Diamagnetism and the Landau bound combined

(a) A particle in the plane has H = Π² + V, where Π = p − A and ħ = 2m = 1. The field curl A is B = 3r/2 + 8, and V = 3r. Enclose its lowest energy E₀ over all angular momenta.
(b) As in (a), with B = 9r/2 + 8.

Bounds are rounded outwards (lower ones down, upper ones up). Gaps and percentages come from the rounded numbers as printed.

(a) As [Π₁, Π₂] = iB, Π² − B is a square. By the diamagnetic inequality also Π² ≥ div W − W² for any radial field W, with div W = W′ + W/r. Mixing them in shares θ and 1 − θ gives H ≥ U = V + θB + (1 − θ)(div W − W²).

θ = 1 has U = 9r/2 + 8, and so E₀ ≥ 8.

θ = 0 with W = 1 has
  U = 3r + (1/r − 1) = 3r − 1 + 1/r
  r(U − 17/7) = 3r² − 24r/7 + 1 = 3(r − 4/7)² + 1/49 ≥ 0
so E₀ ≥ 17/7 > 2.428.

θ = 9/10 with W = 2 has
  U = 3r + (9/10)(3r/2 + 8) + (1/10)(2/r − 4) = 87r/20 + 34/5 + 1/(5r)
  r(U − 43/5) = 87r²/20 − 9r/5 + 1/5 = (87/20)(r − 6/29)² + 2/145 ≥ 0
so E₀ ≥ 43/5 = 8.6.

Upper bound. Take A azimuthal, of size r²/2 + 4r. Radial states see the potential r⁴/4 + 4r³ + 16r² + 3r. The state ψ = e^(−a²r²/2) has ⟨rⁿ⁺²⟩/⟨rⁿ⟩ = (n + 2)/(2a²) and ⟨r⟩ = √π/(2a), and kinetic energy a². So ⟨H⟩ = a² + 1/(2a⁴) + 3√π/a³ + 16/a² + 3√π/(2a), which has a minimum near a = 2.18, and a = 9/4 gives E₀ ≤ 81/16 + 128/6561 + 64√π/243 + 256/81 + 2√π/3 < 9.891.

So 8.600 ≤ E₀ ≤ 9.891, a gap of 15% of ⟨Π²⟩ (8.66). Numerically (uncertified) E₀ ≈ 9.8738. On the same scale the lower bounds 8.000, 2.428 and 8.600 miss it by 22%, 86% and 15%, and the upper by 0.20%.

(b) θ = 1 has U = 15r/2 + 8, and so E₀ ≥ 8.

θ = 0 with W = 1 has
  U = 3r + (1/r − 1) = 3r − 1 + 1/r
  r(U − 17/7) = 3r² − 24r/7 + 1 = 3(r − 4/7)² + 1/49 ≥ 0
so E₀ ≥ 17/7 > 2.4285.

θ = 9/10 with W = 3 has
  U = 3r + (9/10)(9r/2 + 8) + (1/10)(3/r − 9) = 141r/20 + 63/10 + 3/(10r)
  r(U − 46/5) = 141r²/20 − 29r/10 + 3/10 = (841/120)(r − 6/29)² + r²/24 ≥ 0
so E₀ ≥ 46/5 = 9.2.

Upper bound. Take A azimuthal, of size 3r²/2 + 4r. Radial states see the potential 9r⁴/4 + 12r³ + 16r² + 3r. The state ψ = e^(−a²r²/2) has ⟨rⁿ⁺²⟩/⟨rⁿ⟩ = (n + 2)/(2a²) and ⟨r⟩ = √π/(2a), and kinetic energy a². So ⟨H⟩ = a² + 9/(2a⁴) + 9√π/a³ + 16/a² + 3√π/(2a), which has a minimum near a = 2.36, and a = 7/3 gives E₀ ≤ 49/9 + 729/4802 + 243√π/343 + 144/49 + 9√π/14 < 10.9302.

So 9.2000 ≤ E₀ ≤ 10.9302, a gap of 18% of ⟨Π²⟩ (9.79). Numerically (uncertified) E₀ ≈ 10.92314. On the same scale the lower bounds 8.0000, 2.4285 and 9.2000 miss it by 30%, 87% and 18%, and the upper by 0.072%.